Three-index conditions on a few orbitals: diboron dioxide (OBBO), (10e, 10o)

The model geometry is linear, with these bond lengths in Å: B1–O1, B2–O2 1.20; B1–B2 1.65. H is the Coulomb Hamiltonian of 10 electrons in the 10 natural orbitals of a ¹Ag CASSCF/STO-3G solution, with 8 inner orbitals (4 ag, 4 b₁u) kept full. This finite model is defined by its integrals in double precision, and its lower bounds say nothing about the continuum.

Orbitals (D2h labels; main atomic weights):
1 (ag): σ(B1–B2); B 2s 55%, B 2p 44%
2 (b₂u), 3 (b₃u): π(B–O, B–B); O 2p 64%, B 2p 36%
4 (b₂g), 5 (b₃g): π(B–O); O 2p 78%, B 2p 22%
6 (b₂u), 7 (b₃u): mixed π; B 2p 64%, O 2p 36%
8 (b₂g), 9 (b₃g): π*(B–O, B–B); B 2p 78%, O 2p 22%
10 (b₁u): σ*(B1–B2); B 2s 84%, B 2p 13%

The determinant Φ with occupations |2222200000⟩ lies at −196.5223 hartree. E is H's lowest singlet eigenvalue, in millihartree (mEh) from there, and −E will be called the correlation energy. On which orbitals must T1 and T2′ be imposed to mend the DQG lower bound?

Energy bounds are rounded outwards (lower ones down, upper ones up). The gaps and percentages that follow come from the printed numbers.

⟨H⟩ is linear in the one- and two-electron density matrices (the moments), so its minimum under conditions that every state obeys is a lower bound, here certified in interval arithmetic. The minimizing moments are called the optimum. With annihilators a, occupations n = a†a and their total N, ⟨B†B⟩ ≥ 0 for any linear combination B of monomials aa (D), a†a† (Q) or a†a (G). For aaa (T1) or a†aa (T2), the three-electron terms cancel in ⟨B†B + BB†⟩ ≥ 0. T2′ is ⟨B†B + CC†⟩ ≥ 0, where C is of type a†aa and B adds single annihilators to it. The moments are spin-invariant, and obey the sum rules ⟨X(N − 10)⟩ = ⟨XS_z⟩ = 0 for X = 1 or a†a.

Full CI (2,584 ¹Ag functions) gives a state Ψ with the leading weights |2222200000⟩ 0.858, |2211201100⟩ 0.014, |2122110010⟩ 0.014, |2221111000⟩ 0.013, |2112211000⟩ 0.0090, |2222020000⟩ 0.0077 and occupations 1.973, 1.935, 1.935, 1.926, 1.926, 0.091, 0.091, 0.049, 0.049, 0.022. Ψ proves E ≤ −190.44 and is numerically exact, so a lower bound's gap to that is its own slack. DQG gives E ≥ −218.6 in 0.3 s, a gap of 28.16 mEh, or 15% of the correlation energy.

Restricted to k orbitals, T1 and T2′ are matrices with one row for each operator, or k(2k² − k + 1) spin-adapted rows. The DQG optimum, with (uncertified) occupations 1.950, 1.924, 1.924, 1.910, 1.910, 0.119, 0.119, 0.054, 0.054, 0.038, violates them by over 10⁻⁵ on 4 of the 45 pairs, 48 of the 120 triples and 151 of the 210 quadruples of orbitals. An eigenvalue is the least value of a condition's mean square over B with coefficients of norm 1. Each line below adds the conditions on one of the most violated sets to DQG, or on all sets of a size at once, as separate matrices.
orbitals | rows | lowest eigenvalue | E ≥ | DQG gap closed
{1,8} | 14 | −0.0044 | −218.5 | 0.4%
{1,9} | 14 | −0.0044 | −218.5 | 0.4%
{1,2,8} | 48 | −0.0051 | −218.5 | 0.4%
{1,3,9} | 48 | −0.0051 | −218.5 | 0.4%
{1,8,9} | 48 | −0.0048 | −218.4 | 0.7%
{1,4,5,10} | 116 | −0.011 | −218.4 | 0.7%
{4,5,6,7} | 116 | −0.011 | −218.5 | 0.4%
{1,2,9,10} | 116 | −0.0096 | −217.2 | 5.0%
{1,3,8,10} | 116 | −0.0096 | −217.2 | 5.0%
all pairs | 630 | – | −218.4 | 0.7%
all triples | 5760 | – | −217.8 | 2.8%

Now grow the best of those quadruples, 1 [σ(B1–B2)], 3 [π(B–O, B–B)], 8 [π*(B–O, B–B)] and 10 [σ*(B1–B2)], by adding each time the orbital that exposes the lowest eigenvalue. The DQG optimum violates T1 on the set. Take B₁ = a₁₀↓a₁₀↑a₃↑, B₂ = a₁₀↑a₈↓a₁↑ and B₃ = a₁₀↑a₈↑a₁↓ (braces are anticommutators).
rounded mean of | Ψ | DQG
{B₁†, B₁} = n₃↑n₁₀↑n₁₀↓ + (1−n₃↑)(1−n₁₀↑)(1−n₁₀↓) = 1 − n₃↑ − n₁₀↑ − n₁₀↓ + n₃↑n₁₀↑ + n₃↑n₁₀↓ + n₁₀↑n₁₀↓ | 0.0367 | 0.0378
{B₂†, B₂} = n₁↑n₈↓n₁₀↑ + (1−n₁↑)(1−n₈↓)(1−n₁₀↑) | 0.0054 | 0.0037
{B₃†, B₃} = n₁↓n₈↑n₁₀↑ + (1−n₁↓)(1−n₈↑)(1−n₁₀↑) | 0.0041 | 0.0032
{B₁†, B₂} = −[n₁₀↑ + (1−n₁₀↑)]a†₃↑a†₁₀↓a₈↓a₁↑ = −a†₃↑a†₁₀↓a₈↓a₁↑ | 0.0051 | 0.0100
{B₁†, B₃} = −[n₁₀↑ + (1−n₁₀↑)]a†₃↑a†₁₀↓a₈↑a₁↓ = −a†₃↑a†₁₀↓a₈↑a₁↓ | 0.0001 | 0.0006
{B₂†, B₃} = [n₁₀↑ + (1−n₁₀↑)]a†₁↑a†₈↓a₈↑a₁↓ = a†₁↑a†₈↓a₈↑a₁↓ | 0.0002 | 0.0028
For B = B₁ − 3B₂ + 2B₃, the last column gives ⟨B†B + BB†⟩ = 0.0378 + 9×0.0037 + 4×0.0032 − 6×0.0100 + 4×0.0006 − 12×0.0028 = −0.0073, against 0.0691 in Ψ.
The DQG optimum violates T2′ on the set. Take B₁ = a†₃↓a₈↑a₁↑ and B₂ = a†₁↓a₁₀↑a₁↑.
rounded mean of | Ψ | DQG
{B₁†, B₁} = n₁↑(1−n₃↓)n₈↑ + (1−n₁↑)n₃↓(1−n₈↑) = n₃↓ − n₁↑n₃↓ + n₁↑n₈↑ − n₃↓n₈↑ | 0.020 | 0.016
{B₂†, B₂} = n₁↑(1−n₁↓)n₁₀↑ + (1−n₁↑)n₁↓(1−n₁₀↑) | 0.005 | 0.000
{B₁†, B₂} = −[n₁↑ + (1−n₁↑)]a†₁↓a†₈↑a₁₀↑a₃↓ = −a†₁↓a†₈↑a₁₀↑a₃↓ | 0.005 | 0.010
In the last column B₂ has a mean square of about zero, which by Cauchy–Schwarz leaves no room for such a cross term. For B = B₁ − 2B₂, ⟨B†B + BB†⟩ = 0.016 + 4×0.000 − 4×0.010 = −0.024, against 0.020 in Ψ. With 116 rows on {1,3,8,10} (0.2 s), E ≥ −217.2: 5.0% of the DQG gap is closed.

Adding orbital 2, 4, 5, 6, 7 or 9 would expose an eigenvalue of −0.0042, −0.0047, −0.010, −0.0041, −0.0046 or −0.0079, so 5 [π(B–O)] is next. The previous optimum violates T1 on the enlarged set. Take B₁ = a₁₀↑a₃↓a₃↑, B₂ = a₁₀↑a₅↓a₅↑ and B₃ = a₁₀↑a₁↓a₁↑.
rounded mean of | Ψ | optimum
{B₁†, B₁} = n₃↑n₃↓n₁₀↑ + (1−n₃↑)(1−n₃↓)(1−n₁₀↑) = 1 − n₃↑ − n₃↓ − n₁₀↑ + n₃↑n₃↓ + n₃↑n₁₀↑ + n₃↓n₁₀↑ | 0.0189 | 0.0249
{B₂†, B₂} = n₅↑n₅↓n₁₀↑ + (1−n₅↑)(1−n₅↓)(1−n₁₀↑) | 0.0211 | 0.0153
{B₃†, B₃} = n₁↑n₁↓n₁₀↑ + (1−n₁↑)(1−n₁↓)(1−n₁₀↑) | 0.0028 | 0.0043
{B₁†, B₂} = [n₁₀↑ + (1−n₁₀↑)]a†₃↑a†₃↓a₅↓a₅↑ = a†₃↑a†₃↓a₅↓a₅↑ | 0.0021 | 0.0020
{B₁†, B₃} = [n₁₀↑ + (1−n₁₀↑)]a†₃↑a†₃↓a₁↓a₁↑ = a†₃↑a†₃↓a₁↓a₁↑ | 0.0038 | 0.0060
{B₂†, B₃} = [n₁₀↑ + (1−n₁₀↑)]a†₅↑a†₅↓a₁↓a₁↑ = a†₅↑a†₅↓a₁↓a₁↑ | 0.0038 | 0.0079
For B = B₁ + 2B₂ − 4B₃, the last column gives ⟨B†B + BB†⟩ = 0.0249 + 4×0.0153 + 16×0.0043 + 4×0.0020 − 8×0.0060 − 16×0.0079 = −0.0115, against 0.0653 in Ψ.
The previous optimum violates T2′ on the enlarged set. Take B₁ = a†₁↓a₁₀↑a₅↑ and B₂ = a†₅↓a₁₀↑a₁↑.
rounded mean of | Ψ | optimum
{B₁†, B₁} = (1−n₁↓)n₅↑n₁₀↑ + n₁↓(1−n₅↑)(1−n₁₀↑) = n₁↓ − n₁↓n₅↑ − n₁↓n₁₀↑ + n₅↑n₁₀↑ | 0.0426 | 0.0327
{B₂†, B₂} = n₁↑(1−n₅↓)n₁₀↑ + (1−n₁↑)n₅↓(1−n₁₀↑) | 0.0043 | −0.0005
{B₁†, B₂} = −[n₁₀↑ + (1−n₁₀↑)]a†₅↑a†₅↓a₁↓a₁↑ = −a†₅↑a†₅↓a₁↓a₁↑ | −0.0038 | −0.0079
The last column's −0.0005 for B₂ is already impossible, and the cross term makes it worse. For B = B₁ + 3B₂, ⟨B†B + BB†⟩ = 0.0327 − 9×0.0005 − 6×0.0079 = −0.0192, against 0.0585 in Ψ. With 230 rows on {1,3,5,8,10} (0.2 s), E ≥ −217.0: 5.7% of the DQG gap is closed.

Adding orbital 2, 4, 6, 7 or 9 would expose an eigenvalue of −0.0068, −0.0066, −0.011, −0.0052 or −0.0071, so 6 [mixed π] is next. The previous optimum violates T1 on the enlarged set. For B = a₁₀↑a₆↓a₁↑, {B†, B} = n₁↑n₆↓n₁₀↑ + (1−n₁↑)(1−n₆↓)(1−n₁₀↑) = 1 − n₁↑ − n₆↓ − n₁₀↑ + n₁↑n₆↓ + n₁↑n₁₀↑ + n₆↓n₁₀↑ has the mean 0.0046 in Ψ, but −0.0019 in that optimum.
The previous optimum violates T2′ on the enlarged set. Take B₁ = a†₅↓a₆↑a₁↑ and B₂ = a†₁↓a₁₀↑a₁↑.
rounded mean of | Ψ | optimum
{B₁†, B₁} = n₁↑(1−n₅↓)n₆↑ + (1−n₁↑)n₅↓(1−n₆↑) = n₅↓ − n₁↑n₅↓ + n₁↑n₆↑ − n₅↓n₆↑ | 0.0252 | 0.0264
{B₂†, B₂} = n₁↑(1−n₁↓)n₁₀↑ + (1−n₁↑)n₁↓(1−n₁₀↑) | 0.0049 | 0.0037
{B₁†, B₂} = −[n₁↑ + (1−n₁↑)]a†₁↓a†₆↑a₁₀↑a₅↓ = −a†₁↓a†₆↑a₁₀↑a₅↓ | −0.0068 | −0.0118
In the last column the cross term's size exceeds the Cauchy–Schwarz limit √(0.0264×0.0037) = 0.0099. For B = B₁ + 2B₂, ⟨B†B + BB†⟩ = 0.0264 + 4×0.0037 − 4×0.0118 = −0.0060, against 0.0176 in Ψ. With 402 rows on {1,3,5,6,8,10} (0.3 s), E ≥ −214.7: 14% of the DQG gap is closed.

Adding orbital 2, 4, 7 or 9 would expose an eigenvalue of −0.0068, −0.0081, −0.0046 or −0.0094, so 9 [π*(B–O, B–B)] is next. With 644 rows on {1,3,5,6,8,9,10} (0.5 s), E ≥ −213.5: 18% of the DQG gap is closed.

Adding orbital 2, 4 or 7 would expose an eigenvalue of −0.012, −0.0087 or −0.0056, so 2 [π(B–O, B–B)] is next. With 968 rows on {1,2,3,5,6,8,9,10} (0.8 s), E ≥ −208.59: 36% of the DQG gap is closed.

Adding orbital 4 or 7 would expose an eigenvalue of −0.012 or −0.0088, so 4 [π(B–O)] is next. With 1,386 rows on {1,2,3,4,5,6,8,9,10} (1.8 s), E ≥ −206.24: 44% of the DQG gap is closed.

Orbital 7 [mixed π] comes last. With 1,910 rows on {1,2,3,4,5,6,7,8,9,10} (3.9 s), E ≥ −193.01: 91% of the DQG gap is closed, and 2.57 mEh (1.3% of the correlation energy) is left.

Leaving one orbital out loses part of the full gain, from DQG to T1 and T2′ on all orbitals:
orbital | occupation in Ψ | E ≥ | share of the full gain lost
1 [σ(B1–B2)] | 1.973 | −209.38 | 64%
2 [π(B–O, B–B)] | 1.935 | −205.41 | 48%
3 [π(B–O, B–B)] | 1.935 | −205.41 | 48%
4 [π(B–O)] | 1.926 | −205.16 | 47%
5 [π(B–O)] | 1.926 | −205.16 | 47%
6 [mixed π] | 0.091 | −206.24 | 52%
7 [mixed π] | 0.091 | −206.24 | 52%
8 [π*(B–O, B–B)] | 0.049 | −205.47 | 49%
9 [π*(B–O, B–B)] | 0.049 | −205.47 | 49%
10 [σ*(B1–B2)] | 0.022 | −204.89 | 46%